Delsarte–Yudin and Cohn–Woo three-point bounds for 35 particles on the sphere S⁴ with the long-range repulsion −r^(3/2)

N = 35 classical particles lie on the unit sphere in ℝ⁵, and r is the chord between two. The energy E sums −r^(3/2) over all 595 pairs, and E₀ is its minimum.

Bounds are rounded outwards (lower ones down, upper ones up). The percentages that pairs and triples leave or close come from the printed bounds.

With t = x·y = 1 − r²/2, a pair has f(t) = −(2 − 2t)^(3/4). The zonal polynomials of S⁴ are P₁ = t, P₂ = (5t² − 1)/4, P₃ = (7t³ − 3t)/4, P₄ = (21t⁴ − 14t² + 1)/8, P₅ = (33t⁵ − 30t³ + 5t)/8, P₆ = (429t⁶ − 495t⁴ + 135t² − 5)/64, … By the addition theorem, each structure factor S_k = 1 + (2/35) Σ_pairs P_k(t) is a sum of squares. For h = Σ c_k P_k,
E = 612.5 c₀ − 17.5 h(1) + Σ_pairs (f − h) + 17.5 Σ_(k≥1) c_k S_k,
so E₀ ≥ 612.5 c₀ − 17.5 h(1) if h ≤ f and c₁, c₂, … ≥ 0.

Where should h touch f? The uniform moments are ⟨t^j⟩ = 0, 1/5, 0, 3/35, 0, 1/21, … If S₁ to S_m vanished, a particle's 34 partners would have Σ t^j = 35⟨t^j⟩ − 1 = −1, 6, −1, 2, −1, 2/3, … up to j = m. Rule m, the Gauss or Radau quadrature for these sums, puts w partners at each root t of a polynomial. As f's derivatives are nonnegative, its Hermite interpolant there is an h ≤ f. Each has c_k ≥ 0, and proves E₀ ≥ 17.5 Σ w f. The last column is the rule's own 1 + Σ w P_(m+1)(t), which no real configuration can make negative. All entries are calculated from the unrounded t and w.
m | polynomial | t (w) | f(t) | lower bound | S_(m+1)
1 | 34t + 1 | −1/34 (34) | −1.719 | −1022.7 | −7.5
2 | (t + 1)(33t − 5) | −1 (5.34), 5/33 (28.66) | −2.828, −1.487 | −1010.08 | −7.4
3 | 29t² + 4t − 5 | −0.490 (15.4), 0.352 (18.6) | −2.268, −1.215 | −1006.657 | −2.2
4 | (t + 1)(35t² − 2t − 5) | −1 (1.31), −0.350 (17.16), 0.408 (15.52) | −2.828, −2.107, −1.136 | −1006.2944 | −0.94
5 | 21t³ + 14t² − 5t − 2 | −0.815 (3.25), −0.275 (16.28), 0.424 (14.47) | −2.630, −2.018, −1.112 | −1006.2451 | 2.6
At m = 6, the rule has a root outside (−1, 1). Rule 5 has S₇ = 2.8, S₈ = −0.69, S₉ = 0.22, S₁₀ = 1.5, S₁₁ = 1.1. Imposing S_k ≥ 0 up to k = 20 gives −1006.2421.

For an explicit h of degree 5, round the nodes to −0.8, −0.8, −0.3, −0.3, 0.4, 0.4 (doubled where h is tangent). Calculated unrounded and shown to 7 decimals, f's divided differences are
order 0: −2.6135263, −2.6135263, −2.0475288, −2.0475288, −1.1465314, −1.1465314
order 1: 1.0889693, 1.1319951, 1.1812666, 1.2871392, 1.4331642
order 2: 0.0860516, 0.098543, 0.1512465, 0.2086072
order 3: 0.0249829, 0.0439196, 0.0819438
order 4: 0.0157806, 0.0316868
order 5: 0.0132552
h = −2.6135263 + 1.0889693(t + 0.8) + 0.0860516(t + 0.8)² + 0.0249829(t + 0.8)²(t + 0.3) + 0.0157806(t + 0.8)²(t + 0.3)² + 0.0132552(t + 0.8)²(t + 0.3)²(t − 0.4)
= −1.6818776 + 1.2609288t + 0.1582265t² + 0.0704369t³ + 0.03964t⁴ + 0.0132552t⁵
= −1.6468346 + 1.294272 P₁ + 0.1477225 P₂ + 0.0471355 P₃ + 0.0151009 P₄ + 0.0032134 P₅.
Here f − h = (t + 0.8)²(t + 0.3)²(t − 0.4)² f⁽⁶⁾(ξ)/720 ≥ 0, h(1) = −0.13939 and E₀ ≥ −1006.247.

Could real particles follow rule 5? Call its shells A, B, C. The polynomials ℓ_a = Σ ℓ_ak P_k that are 1 on shell a and 0 on the others are 0.1243 − 0.2222 P₁ + 1.1951 P₂, 0.3861 − 1.0358 P₁ − 2.1177 P₂, 0.4896 + 1.258 P₁ + 0.9226 P₂. Sums of their products would be uniform averages, so a pair in shell c, at t, would carry 35 Σ ℓ_ak ℓ_bk P_k(t)/n_k − ℓ_a(1)δ_bc − ℓ_b(1)δ_ac triangles with the other sides a and b, where n_k = 1, 5, 14 counts harmonics. The table uses the unrounded t and ℓ, and takes each triangle on one of its sides.
ab on c | Gram determinant | count
AA on A | −2.079 | 0.14
AB on A | −0.772 | −0.544
AC on A | 0.054 | 2.657
BB on A | 0.06 | 5.609
BC on A | 0.27 | 11.215
CC on A | −0.318 | 0.594
BB on B | 0.731 | 6.944
BC on B | 0.733 | 7.216
CC on B | 0.465 | 5.01
CC on C | 0.613 | 7.695
The count is negative for AB on A. The count is positive, although a negative determinant forbids the triangle, for AA on A and CC on A.

For three distinct particles x, y, z let u = x·y, v = x·z, p = y·z − uv and q = (1 − u²)(1 − v²). The zonal polynomials of the azimuths about x become Q₀ = 1, Q₁ = p, Q₂ = (4p² − q)/3, Q₃ = 2p³ − pq, Q₄ = (16p⁴ − 12p²q + q²)/5, Q₅ = (16p⁵ − 16p³q + 3pq²)/3, … Averaged over triples, M_k[i, j] = 33⟨u^i v^j Q_k⟩ + ⟨u^(i+j) (1 − u²)^k⟩ is positive semidefinite, by the same addition theorem, and the Gram determinant requires q ≥ p². A semidefinite program adds this up to total degree D, and interval arithmetic verifies its bound.
D | moments | nearest shells t (w) with w > 0.06, uncertified | lower bound | seconds
10 | 66 | −1 (0.2), −0.9 (1.3), −0.5 (7.2), −0.18 (11.3), 0.43 (14) | −1006.2364 | 0.4
12 | 101 | …, −0.51 (6.6), −0.24 (9.6), −0.02 (2.4), 0.4 (9.2), 0.48 (4.8) | −1006.2300 | 0.99
14 | 146 | …, −0.4 (8.7), −0.12 (7.6), 0.3 (1.6), 0.44 (12.3), 0.61 (0.1) | −1006.2271 | 3.2
16 | 203 | …, −0.45 (9.1), −0.23 (4.7), −0.03 (5), 0.42 (11.6), 0.51 (1.9) | −1006.2236 | 24

The best of 1000 numerical descents has, numerically, 35 inequivalent sites, with t from −0.999 to 0.573. Its verified energy gives −1006.2236 ≤ E₀ ≤ −1006.2024. Random positions average −979.15, so the correlation energy (the amount that the upper bound saves) is 27.05. Pairs alone leave 0.15% of the correlation energy. Triples close 14.4% of that at D = 10, 30.5% at D = 12, 37.8% at D = 14 and 46.6% at D = 16, leaving 0.078%.

At D = 12 the gain over pairs (uncertified) falls to 11% without M₁, 38% without M₂ and 66% without M₃. It stays above 95% without any one of q ≥ p², M₀, M₄ and M₅. These tests don't cover the other constraints. At D = 16, S₁ to S₉ are 0, 0.00012, 0, 0.00093, 0.056, 3.2, 0.95, 1.1, 0.10 in the relaxed optimum (where 0 means under 10⁻⁴) and 2.0×10⁻⁹, 5.6×10⁻⁵, 0.0012, 0.0091, 0.11, 3.4, 0.34, 1.2, 0.17 in the trial. On the trial, the certificate's slack comes from penalized triangles (42%), M₄ (16%), M₂ (13%), M₃ (13%), M₁ (7%) and smaller terms (9%). No pair's slack can exceed the gap, so interval bounds on it show that a ground state has every r ≥ 0.12.